The spinless Salpeter equation for two quarks of mass 0.25 GeV in the Debye-screened Cornell potential

In the continuum in three dimensions (ħ = c = 1, r in GeV⁻¹), H = 2√(p² + 0.0625) + V(r), with V = −0.5e^(−0.1r)/r + 2(1 − e^(−0.1r)). Bound the lowest level E for ℓ = 0, 1 and 2. Gaps are relative to the binding energy below 2.5.

Bounds are rounded outwards (lower ones down, upper ones up). Gaps and other percentages come from the printed numbers.

Two local substitutes for the root give lower bounds. One is Herbst's inequality, which in the sector ℓ is |p| ≥ C/r with C = 2Γ(ℓ/2 + 1)²/Γ(ℓ/2 + ½)². It's applied after √(p² + 0.0625) ≥ s|p| + 0.25√(1 − s²) for any s in [0, 1]. The other uses that the square root is operator monotone: for any φ(r), 0.0625 + p² ≥ M = 0.0625 + φ′ + (2ℓ + 2)φ/r − φ², so H ≥ V + 2√M if M ≥ 0. From above, the root lies below each tangent (0.0625 + p² + μ²)/(2μ), which gives a Schrödinger operator, and Ritz's method can take it exactly in momentum space. All bounds are proved in interval arithmetic. Brackets show the gap to the best bound on the other side.

For ℓ = 0, where the binding energy is about 1.20 (uncertified):
- With C = 2/π and s = 0.82, V + 1.64C/r ≥ 0.677, with its minimum at r ≈ 1.8, and the mass adds about 0.286, so E ≥ 0.96 (28%).
- φ = 0.5/r gives M = 0.25/r² + 0.0625 and E ≥ 0.82 (40%), tightest at r ≈ 1.4.
- φ = 0.24/r + 0.176r e^(−0.2r) gives M = 0.1824/r² + 0.0625 + 0.44352e^(−0.2r) − 0.0352r e^(−0.2r) − 0.030976r²e^(−0.4r) and E ≥ 1.229 (6.0%), tightest at r ≈ 0.92 and 5.1.
- φ = 0.07/r + 0.103r e^(−0.2r) + 0.156 gives M = 0.0651/r² + 0.29016/r + 0.038164 + 0.29458e^(−0.2r) − 0.052736r e^(−0.2r) − 0.010609r²e^(−0.4r) and E ≥ 1.261 (3.3%), tightest at r ≈ 0.41 and 3.5.
- The best φ solves a Klein–Gordon problem: a validated node count shows 0.0625 + p² ≥ max(1.272 − V, 0)²/4, so E ≥ 1.272 (2.4%).
- The nonrelativistic tangent μ = 0.25 adds 0.5 to the level of p²/0.25 + V, at most 0.9639, so E ≤ 1.464 (16%).
- The tangent μ = 0.46 adds about 0.5959 to the level of p²/0.46 + V, at most 0.7617, so E ≤ 1.358 (7.2%).
- The radial function e^(−0.46r) has ⟨V⟩ = 1145233/3316275 ≈ 0.3453 and ⟨p²⟩ = 0.2116, so Jensen's inequality would put its kinetic term below 1.0471. Its momentum density, ∝ p²/(p² + 0.2116)⁴, gives about 0.9564, so E ≤ 1.302 (2.5%).
- Polynomials of 4, 6 and 8 terms times e^(−r) give E ≤ 1.30455, 1.30103 and 1.30078 (1.2 s).
So 1.272 ≤ E ≤ 1.30078, a gap of 2.4%. The last Ritz step gained 0.87% of that.

For ℓ = 1, where the binding energy is about 0.783 (uncertified):
- With C = π/2 and s = 0.85, V + 1.7C/r ≥ 1.243, with its minimum at r ≈ 4.1, and the mass adds about 0.2634, so E ≥ 1.506 (27%).
- φ = 1.5/r gives M = 2.25/r² + 0.0625 and E ≥ 1.476 (31%), tightest at r ≈ 3.9.
- φ = 0.4/r + 0.103r e^(−0.1r) gives M = 1.04/r² + 0.0625 + 0.4326e^(−0.1r) − 0.0103r e^(−0.1r) − 0.010609r²e^(−0.2r) and E ≥ 1.693 (3.1%), tightest at r ≈ 3.4 and 11.
- φ = 0.07/r + 0.109r e^(−0.1r) + 0.0972r e^(−0.5r) gives M = 0.2051/r² + 0.0625 + 0.52974e^(−0.1r) − 0.0109r e^(−0.1r) − 0.011881r²e^(−0.2r) + 0.472392e^(−0.5r) − 0.0486r e^(−0.5r) − 0.0211896r²e^(−0.6r) − 0.00944784r²e^(−r) and E ≥ 1.706 (1.5%), tightest at r ≈ 0.95, 4.3 and 11.
- The best φ gives E ≥ 1.7088 (1.1%).
- The nonrelativistic tangent μ = 0.25 adds 0.5 to the level of p²/0.25 + V, at most 1.37906, so E ≤ 1.8791 (22%).
- The tangent μ = 0.48 adds about 0.61021 to the level of p²/0.48 + V, at most 1.14362, so E ≤ 1.7539 (5.8%).
- The radial function r e^(−0.45r) has ⟨V⟩ ≈ 0.74521 and ⟨p²⟩ = 0.2025, so Jensen's inequality would put its kinetic term below 1.02957. Its momentum density, ∝ p⁴/(p² + 0.2025)⁶, gives about 0.97413, so E ≤ 1.7194 (1.4%).
- Polynomials of 4, 6 and 8 terms times r e^(−0.6r) give E ≤ 1.717437, 1.717391 and 1.717389 (1.2 s).
So 1.7088 ≤ E ≤ 1.717389, a gap of 1.1%. The last Ritz step gained under 0.1% of that.

For ℓ = 2, where the binding energy is about 0.509 (uncertified):
- With C = 8/π and s = 0.86, V + 1.72C/r ≥ 1.5866, with its minimum at r ≈ 6.0, and the mass adds about 0.2551, so E ≥ 1.841 (30%).
- φ = 2.5/r gives M = 6.25/r² + 0.0625 and E ≥ 1.828 (32%), tightest at r ≈ 5.9.
- φ = 0.28/r + 0.1063r e^(−0.1r) gives M = 1.3216/r² + 0.0625 + 0.684572e^(−0.1r) − 0.01063r e^(−0.1r) − 0.01129969r²e^(−0.2r) and E ≥ 1.9814 (1.9%), tightest at r ≈ 4.2 and 9.1.
- φ = 0.03/r + 0.057r e^(−0.1r) + 0.2404r/(1 + r) gives M = 0.1491/r² + 0.0625 + 0.39558e^(−0.1r) − 0.0057r e^(−0.1r) − 0.003249r²e^(−0.2r) + 1.668376/(1 + r) − 0.0274056r²e^(−0.1r)/(1 + r) − 0.2404r/(1 + r)² − 0.05779216r²/(1 + r)² and E ≥ 1.9856 (1.1%), tightest at r ≈ 5.1 and 11.
- The best φ gives E ≥ 1.9866 (0.92%).
- The nonrelativistic tangent μ = 0.25 adds 0.5 to the level of p²/0.25 + V, at most 1.65313, so E ≤ 2.1532 (33%).
- The tangent μ = 0.5 adds 0.625 to the level of p²/0.5 + V, at most 1.39576, so E ≤ 2.0208 (6.7%).
- The radial function r² e^(−0.46r) has ⟨V⟩ ≈ 0.98744 and ⟨p²⟩ = 0.2116, so Jensen's inequality would put its kinetic term below 1.04710. Its momentum density, ∝ p⁶/(p² + 0.2116)⁸, gives about 1.00503, so E ≤ 1.9925 (1.2%).
- Polynomials of 4, 6 and 8 terms times r² e^(−0.6r) give E ≤ 1.991344, 1.991290 and 1.991288 (1.4 s).
So 1.9866 ≤ E ≤ 1.991288, a gap of 0.92%. The last Ritz step gained under 0.1% of that.

The step from ℓ = 0 to ℓ = 1 is therefore between 0.408 and 0.446 GeV.